The order of the low levels of CH₂⁶⁺ (equilateral triangle, R = 1 bohr)

Two electrons move in the continuum around fixed nuclei: C, H(1) and H(2) form an equilateral triangle of side R, where R = 1. In atomic units Ĥ = h₁ + h₂ + 1/r₁₂, with h = −∇²/2 − 6/r_C − 1/r_H(1) − 1/r_H(2). Energies omit the nuclear repulsion, 1/1 + 2·6/1 = 13. The point group is C2v, with C at (0, 0, 0.22), H(1) at (0, 0.50, −0.65) and H(2) at (0, −0.50, −0.65). Levels are numbered 1¹A₁, 2¹A₁, … in each sector. How much of their order can be proved?

Bounds are rounded outwards (lower ones down, upper ones up). Gaps come from the printed numbers.

The states of h below −2.6 are counted by the eigenvalues above 1 of its Birman–Schwinger kernel. Expanding that in 1518 Sturmians, with a bound on the rest, shows that eigenvalue number 15 is at most 0.908, so there are only 14: 7×a₁ + 3×b₂ + 3×b₁ + a₂. Gaussian orbitals |i⟩ approximate those, and 7×a₁ + 4×b₂ + 3×b₁ + a₂ more allow for correlation. Bounds on their residuals prove h ≥ Σ eᵢ|i⟩⟨i| − 2.6(1 − P), where P projects on all 29. These are the main ones used below, with their radius about the centre of charge, their mean inverse distance from each kind of centre (which shows where they sit) and their e:

orbital | √⟨r²⟩ | ⟨1/r_C⟩ | ⟨1/r_H(1)⟩ | e
1a₁ | 0.357 | 6.00 | 1.01 | −20.007
2a₁ | 0.814 | 1.52 | 1.54 | −7.343
1b₂ | 0.865 | 1.53 | 1.08 | −6.482
1b₁ | 0.866 | 1.56 | 0.91 | −6.253
3a₁ | 1.1 | 1.57 | 0.69 | −5.852
2b₂ | 1.3 | 0.93 | 1.10 | −3.828
4a₁ | 1.4 | 0.97 | 1.02 | −3.792

Without repulsion a configuration has its bare energy, the sum of its e. A state with an electron outside P is only known to lie above −20.007 − 2.6 = −22.607, a ceiling on every bound from these orbitals. Bazley's projection restores part of the repulsion: by Cauchy–Schwarz, 1/r₁₂ is at least the operator that is (Q r₁₂ Q)⁻¹ on a set Q of configurations and 0 elsewhere, so that replacement lowers every level. Here Q holds all 841 products, and the true Ĥ in the same space gives upper bounds (6.4 s). Each gap is relative to the level's distance below the one-electron ion at −20.006.

level | leading configuration (uncertified) | its bare energy | lower | upper | gap
1¹A₁ | (1a₁)² 99% | −20.007 − 20.007 = −40.014 | −36.669 | −36.411 | 1.6%
1³A₁ | 1a₁ 2a₁ 98% | −20.007 − 7.343 = −27.350 | −26.129 | −26.117 | 0.20%
2¹A₁ | 1a₁ 2a₁ 97% | −20.007 − 7.343 = −27.350 | −25.973 | −25.929 | 0.74%
1³B₂ | 1a₁ 1b₂ 98% | −20.007 − 6.482 = −26.489 | −25.186 | −25.171 | 0.29%
1¹B₂ | 1a₁ 1b₂ 96% | −20.007 − 6.482 = −26.489 | −25.067 | −25.030 | 0.74%
1³B₁ | 1a₁ 1b₁ 98% | −20.007 − 6.253 = −26.260 | −24.932 | −24.915 | 0.35%
1¹B₁ | 1a₁ 1b₁ 96% | −20.007 − 6.253 = −26.260 | −24.805 | −24.762 | 0.90%
2³A₁ | 1a₁ 3a₁ 98% | −20.007 − 5.852 = −25.859 | −24.654 | −24.641 | 0.28%
3¹A₁ | 1a₁ 3a₁ 96% | −20.007 − 5.852 = −25.859 | −24.496 | −24.449 | 1.1%
2³B₂ | 1a₁ 2b₂ 98% | −20.007 − 3.828 = −23.835 | −22.984 | −22.943 | 1.4%
3³A₁ | 1a₁ 4a₁ 96% | −20.007 − 3.792 = −23.799 | −22.971 | −22.934 | 1.3%
2¹B₂ | 1a₁ 2b₂ 97% | −20.007 − 3.828 = −23.835 | −22.959 | −22.909 | 1.7%
4¹A₁ | 1a₁ 4a₁ 96% | −20.007 − 3.792 = −23.799 | −22.916 | −22.856 | 2.1%

The same calculation puts every other level at −22.709 or above, so exactly 7·1 + 6·3 = 25 states lie lower, counting each level's spin and spatial degeneracy. The proved order is 1¹A₁ < 1³A₁ < 2¹A₁ < 1³B₂ < 1¹B₂ < 1³B₁ < 1¹B₁ < 2³A₁ < 3¹A₁ < {2³B₂, 3³A₁, 2¹B₂, 4¹A₁}, with chains of overlapping enclosures in braces. Within braces, 2³B₂ and 3³A₁ lie below 4¹A₁.

Separate Temple–Lehmann bounds with correlated Gaussians narrow 1¹A₁ to [−36.4207764, −36.4207633], 1³A₁ to [−26.118861, −26.118508], 2¹A₁ to [−25.93251, −25.93207], 1³B₂ to [−25.17404, −25.17289] and 3¹A₁ to [−24.45451, −24.45372].

Where one configuration makes up at least half of both a triplet and a singlet of the same symmetry, the best of these enclosures test Hund's rule. The means are those of the pure configuration in each spin:

configuration | levels | ⟨r₁₂⟩ | ⟨1/r₁₂⟩ | singlet − triplet | lower level
1a₁ 2a₁ | 1³A₁, 2¹A₁ | 0.921, 0.885 | 1.28, 1.52 | [0.185998, 0.186791] | triplet
1a₁ 1b₂ | 1³B₂, 1¹B₂ | 0.871, 0.825 | 1.38, 1.59 | [0.10589, 0.14404] | triplet
1a₁ 1b₁ | 1³B₁, 1¹B₁ | 0.857, 0.808 | 1.41, 1.63 | [0.110, 0.170] | triplet
1a₁ 3a₁ | 2³A₁, 3¹A₁ | 0.945, 0.917 | 1.26, 1.52 | [0.18649, 0.20028] | triplet
1a₁ 2b₂ | 2³B₂, 2¹B₂ | 1.33, 1.33 | 0.902, 0.945 | [−0.016, 0.075] | undecided
1a₁ 4a₁ | 3³A₁, 4¹A₁ | 1.43, 1.42 | 0.888, 0.975 | [0.018, 0.115] | triplet